Overlapping pair projectors on a star with three arms

Each site has d states, and Pᵢⱼ projects two sites on the pair state (i,j) = Σₖ|kk⟩/√d. Enclose the lowest eigenvalue E₀ of
  (a) H = −4P₁₂ − 2P₁₃ − P₁₄, with d = 5
  (b) H = −3P₁₂ − 3P₁₃ − 4P₁₄, with d = 3

Bounds, including intermediate ones, are rounded outwards (lower ones down, upper ones up). Percentages come from the rounded numbers as printed.

(a) Giving each term its own lowest eigenvalue, E₀ ≥ −7. Two projectors that share a site obey PP′P = P/d², so their ranges overlap by 1/d. Divide each bond's coupling into weights w for its two ends. Around one site, Σ wP is then at most the top eigenvalue of the Gram matrix with diagonal w and other entries √(ww′)/d. That matrix is diagonal plus rank one, so a number λ, no less than any w, is at least that eigenvalue if Σ w/(dλ − (d − 1)w) ≤ 1. Split −H into the left sides of
  4P₁₂ + 2P₁₃ + P₁₄ ≤ 4.22, as 4/5.1 + 2/13.1 + 1/17.1 ≤ 0.9955
So E₀ ≥ −4.22.

For an upper bound, take 4a + b with a = (1,2)(3,4), b = (1,3)(2,4). Two such products, drawn together, form loops, and overlap by d^(loops − pairs). Pᵢⱼ multiplies that by 1 if i and j are an odd number of steps apart on a loop, by 1/d if an even number, and by 1/d² if on different loops. So
  ⟨a|H|a⟩ = −(4 + 3/25) = −103/25
  ⟨a|b⟩ = 1/5, ⟨a|H|b⟩ = −(1/5)(6 + 1/5) = −31/25
  ⟨b|H|b⟩ = −(2 + 5/25) = −11/5
and ⟨H⟩ = [16·(−103/25) + 8·(−31/25) − 11/5]/[16 + 8·(1/5) + 1] = −1951/465 ≤ −4.1956.

Hence −4.22 ≤ E₀ ≤ −4.1956, a gap of 0.62% of the trial energy's depth below the spectrum's mean (at −7/25). Numerically (uncertified) E₀ ≈ −4.2147, so the upper bound has 78% of the slack.

(b) Term by term, E₀ ≥ −10. Split −H into the left sides of
  3P₁₂ + 3P₁₃ + 4P₁₄ ≤ 5.64, as 3/10.92 + 3/10.92 + 4/8.92 ≤ 0.9979
So E₀ ≥ −5.64.

For an upper bound, take 2a + b + c with a = (1,4)(2,3), b = (1,2)(3,4), c = (1,3)(2,4). So
  ⟨a|H|a⟩ = −(4 + 6/9) = −14/3
  ⟨a|b⟩ = 1/3, ⟨a|H|b⟩ = −(1/3)(7 + 3/3) = −8/3
  ⟨a|c⟩ = 1/3, ⟨a|H|c⟩ = −(1/3)(7 + 3/3) = −8/3
  ⟨b|H|b⟩ = −(3 + 7/9) = −34/9
  ⟨b|c⟩ = 1/3, ⟨b|H|c⟩ = −(1/3)(6 + 4/3) = −22/9
  ⟨c|H|c⟩ = −(3 + 7/9) = −34/9
and ⟨H⟩ = [4·(−14/3) + 4·(−8/3) + 4·(−8/3) − 34/9 + 2·(−22/9) − 34/9]/[4 + 4·(1/3) + 4·(1/3) + 1 + 2·(1/3) + 1] = −118/21 ≤ −5.6190.

Hence −5.64 ≤ E₀ ≤ −5.6190, a gap of 0.47% of the trial energy's depth below the spectrum's mean (at −10/9). Numerically E₀ ≈ −5.6330, so the upper bound has 67% of the slack.